The lowest energy per electron in the pair-hopping model on a chain with triangles, four-rings and four sites per cell

Spin-½ electrons move on an infinite one-dimensional lattice with sites A, B, C and D in each cell. Each cell's bonds, with the far end's cell offset in brackets, are of five types:
  α: A–B, A–D
  β: A–C
  γ: B–D
  δ: A–A(1)
  ζ: B–D(1), D–B(1)
Coordination numbers are 5 for A, 4 for B and D, and 1 for C.

  H = Σ_bonds [−t T_ij − W P_ij],

with T_ij = Σ_σ (c†_iσ c_jσ + h.c.), n_i = n_i↑ + n_i↓ and P_ij = c†_i↑ c†_i↓ c_j↓ c_j↑ + h.c. Here t = 1 and W = −2. What is the least x = x_c for which H + xN ≥ 0 at every electron number N? Then −x_c is the infimum of the energy per electron.

Bounds are rounded outwards (lower ones down, upper ones up), and Lanczos's values of Δ up. Percentages come from the printed bounds.

A lower bound on x_c. A pair of energy Δ shows that x_c ≥ −Δ/2. At wave number k the one-electron levels solve ε⁴ + (2 cos k)ε³ − (6 + 4 cos k + 2 cos 2k)ε² − (2 + 4 cos k + 4 cos 2k + 2 cos 3k)ε + 3 + 4 cos k + 2 cos 2k = 0. Apply 4 c†_A↑ c†_A↓ + 3 c†_B↑ c†_B↓ − c†_C↑ c†_C↓ + 3 c†_D↑ c†_D↓, summed over the cells R with phase exp(ikR) at k = 0, to the empty lattice. Lanczos's recursion from this state has the diagonal elements 7.2, 1946/10445, ≈−2.2025, ≈−0.25130, ≈−1.0420 and squared couplings 4178/175, ≈14.860, ≈14.093, ≈11.473. Numbers marked ≈ are rounded from exact fractions, which the later steps use. Two vectors give Δ ≤ −2.3211, and further ones −5.7916, −6.9946 and −7.3699.
A larger basis has every configuration, up to translation, that H reaches in a few steps from a pair within one site. With 140 of them, the lowest Δ is about −7.763 at k = 0, −7.645 at π/6, −7.302 at π/3, −6.760 at π/2, −6.079 at 2π/3, −6.430 at 5π/6 and −6.806 at π. At k = 0 the proved bounds are:
steps | configurations | x_c is at least
1 | 18 | 3.1374
2 | 44 | 3.1844
3 | 76 | 3.6186
4 | 108 | 3.7923
6 | 172 | 3.9340
9 | 268 | 4.0085
12 | 364 | 4.0385
One electron at k = 0 has energy at most −4.0861, so x_c ≥ 4.0861, which is better.

An upper bound. Spread the terms of one cell of H + xN over equivalent places in a cluster operator h, or in several (I, II, …). The whole is then a positive sum of symmetric copies of these, so if the empty state is lowest in each, it is an exact ground state. The table has the least x for which this was proved, with each type of term's total shared equally and with the shares optimized. In equal sharing, each of several clusters counts once for every symmetric copy that it has per cell. The equivalent sites are B ~ D. Sites are named by position, so B1 is site B of cell 1.
row | sites | bonds | equal weights | optimized | excess over 4.0861 | seconds
(a) | A0 B0 D0; A0 C0 A1; A0 B0 D1 | 2α 1γ; 1β 1δ; 1α 1ζ | 6.532 | 4.129 | 1.0% | 0.2
(b) | A0 B0 C0; B0 D0 B1; A0 C0 A1 | 1α 1β; 1γ 1ζ; 1β 1δ | 6.659 | 4.135 | 1.2% | 0.2
(c) | A0 B0 C0 D0; A0 B0 A1 D1 | 2α 1β 1γ; 2α 1δ 1ζ | 4.138 | 4.087 | 0.022% | 0.1
(d) | A0 B0 D0 A1 B1; A0 B0 C0 D0 A1 | 3α 1γ 1δ 1ζ; 2α 1β 1γ 1δ | 4.906 | 4.087 | 0.022% | 0.2
(e) | A0 B0 C0 D0 A1; B0 A1 B1 D1 B2 | 2α 1β 1γ 1δ; 2α 1γ 2ζ | 5.210 | 4.087 | 0.022% | 0.2
(f) | A0 B0 C0 D0 A1 B1 | 3α 1β 1γ 1δ 1ζ | 4.302 | 4.087 | 0.022% | 0.2
(g) | A0 B0 C0 D0 A1 B1 D1 | 4α 1β 2γ 1δ 2ζ | 4.091 | 4.087 | 0.022% | 0.6
(h) | A0 B0 A1 B1 C1 D1 A2 | 3α 1β 1γ 2δ 1ζ | 4.604 | 4.087 | 0.022% | 1
(i) | A0 B0 C0 D0 A1 B1 C1 D1 | 4α 2β 2γ 1δ 2ζ | 4.087 | 4.087 | 0.022% | 3

Row (a), with sites numbered from 1 as listed, has bonds α 12 13, γ 23 in I, β 12, δ 13 in II and α 12, ζ 23 in III. At x = 4.13, take
  h on I = −0.553(T_12 + T_13)/2 − T_23 + 1.333(P_12 + P_13)/2 + 2 P_23 + 0.49 n_1 + 2.625(n_2 + n_3)/2.
  h on II = −T_12 − T_13 + 2 P_12 + 2 P_13 + 1.376 n_1 + 0.981 n_3 + 4.13 n_2.
  h on III = −1.447 T_12 − 2 T_23 + 2.667 P_12 + 4 P_23 + 1.283 n_1 + 3.634 n_2 + 2.001 n_3.
With 1, 2, … electrons the lowest levels are all positive: about 0.0003, 0.29, 1.02, 1.52, 3.92, 6.23 on I; 0.05, 0.001, 1.93, 3.75, 8.49, 12.97 on II; 0.0009, 0.14, 1.76, 2.68, 8.49, 13.84 on III. So x_c ≤ 4.13. The table's 4.129 has a separate certificate, not shown, with less rounded coefficients.

Row (c) has bonds α 12 14, β 13, γ 24 in I and α 12 34, δ 13, ζ 24 in II. At x = 4.09, take
  h on I = −0.654(T_12 + T_14)/2 − T_13 − T_24 + 1.333(P_12 + P_14)/2 + 2 P_13 + 2 P_24 + 0.848 n_1 + 2.713(n_2 + n_4)/2 + 4.09 n_3.
  h on II = −1.346(T_12 + T_34)/2 − T_13 − 2 T_24 + 2.667(P_12 + P_34)/2 + 2 P_13 + 4 P_24 + 3.242(n_1 + n_3)/2 + 5.467(n_2 + n_4)/2.
The levels are all positive: about 0.001, 0.23, 0.96, 1.49, 3.93, 6.29, 10.92, 15.30 on I; 0.002, 0.02, 1.11, 2.03, 4.86, 7.48, 12.49, 17.42 on II. So x_c ≤ 4.09. The table's 4.087 has a separate certificate.

Result: 4.0861 ≤ x_c ≤ 4.087. So no larger complex can lie more than 0.0009 per electron below the best of the trial states. The upper bound comes from the separate certificate for row (c).